A waveguide of width 4 with one bulge

x | 0 | 4 | 10 | 11 | 17
ceiling | 4 | 3 | 4 | 5 | 4
floor | 0 | 1 | 0 | −1 | 0

Two hard walls run straight between these heights, and level beyond them. Bound the eigenvalues λₙ of −∇² below the continuum.

Bounds are rounded outwards (lower ones down, upper ones up). Gaps and percentages come from the printed numbers.

The continuum's edge is π²/16 = 0.6168503. A cross-section of width w costs at least V = π²/w², so the lowest level of −f″ + Vf is a lower bound. Trial states f(x) times the local transverse ground state instead see W = V + (π²(a² + ab + b²)/3 + (a − b)²/4)/w², where a and b are the floor's and ceiling's slopes. So every level of −f″ + Wf is an upper bound (Born–Huang).

x | w | a, b | Ww²
0 to 4 | 4 to 2 | 1/4, −1/4 | 49π²/48 + 1/16 = 10.14
4 to 10 | 2 to 4 | −1/6, 1/6 | 109π²/108 + 1/36 = 9.989
10 to 11 | 4 to 6 | −1, 1 | 4π²/3 + 1 = 14.16
11 to 17 | 6 to 4 | 1/6, −1/6 | 109π²/108 + 1/36 = 9.989

At the energy edge − κ², the solution that decays on the left starts with f′/f = κ. By Sturm, a level lies lower exactly if f has a node or ends with f′/f < −κ. In unit steps, integrate with each step's least V at κ = 0.44, and with its largest W at κ = 0.28. The integration carries unrounded values.

to x | w there | least V | f′/f | largest W | f′/f
1 | 7/2 | 0.617 | 0.440 | 0.828 | 0.433
2 | 3 | 0.806 | 0.561 | 1.126 | 0.680
3 | 5/2 | 1.097 | 0.763 | 1.622 | 0.988
4 | 2 | 1.579 | 1.033 | 2.534 | 1.383
5 | 7/3 | 1.813 | 1.164 | 2.497 | 1.399
6 | 8/3 | 1.388 | 1.006 | 1.835 | 1.163
7 | 3 | 1.097 | 0.853 | 1.405 | 0.963
8 | 10/3 | 0.888 | 0.722 | 1.110 | 0.797
9 | 11/3 | 0.734 | 0.607 | 0.899 | 0.654
10 | 4 | 0.617 | 0.502 | 0.743 | 0.524
11 | 6 | 0.274 | 0.226 | 0.885 | 0.568
12 | 17/3 | 0.274 | 0.056 | 0.311 | 0.199
13 | 16/3 | 0.307 | −0.061 | 0.351 | −0.001
14 | 5 | 0.347 | −0.149 | 0.400 | −0.146
15 | 14/3 | 0.395 | −0.209 | 0.459 | −0.269
16 | 13/3 | 0.453 | −0.227 | 0.532 | −0.377
17 | 4 | 0.526 | −0.163 | 0.624 | −0.463

The first ends above −0.44 with no node, so no level is below 0.4232. The second ends below −0.28, so λ₁ ≤ 0.5385. These and finer steps give these levels, where with V only the first is a bound:

step | levels with V | with W
1 | 0.4320 | 0.5319
1/4 | 0.4564 | 0.4959
1/32 | 0.4647 | 0.4866

Cutting off a lead 1.5 widths down with a Robin wall of coefficient κ leaves a tail that costs at least its threshold minus κ². So λₙ is at least the smaller of that and the cut region's n-th level, which finite elements bound by Lehmann–Goerisch. The same functions, with tails that decay at the rate κ, give upper bounds. Binding is the edge minus the upper bound.

n | κ | lower | upper | binding/edge | gap/binding
1 | 0.3712 | 0.479019 | 0.479023 | 22.3% | 0.0029%

Neumann cuts at x = 0 and 17 leave level 2 at or above 0.7241, so exactly one level lies below the edge. Of the binding energy of λ₁, in steps of 1/32, V gives 110%, and W gives 95%.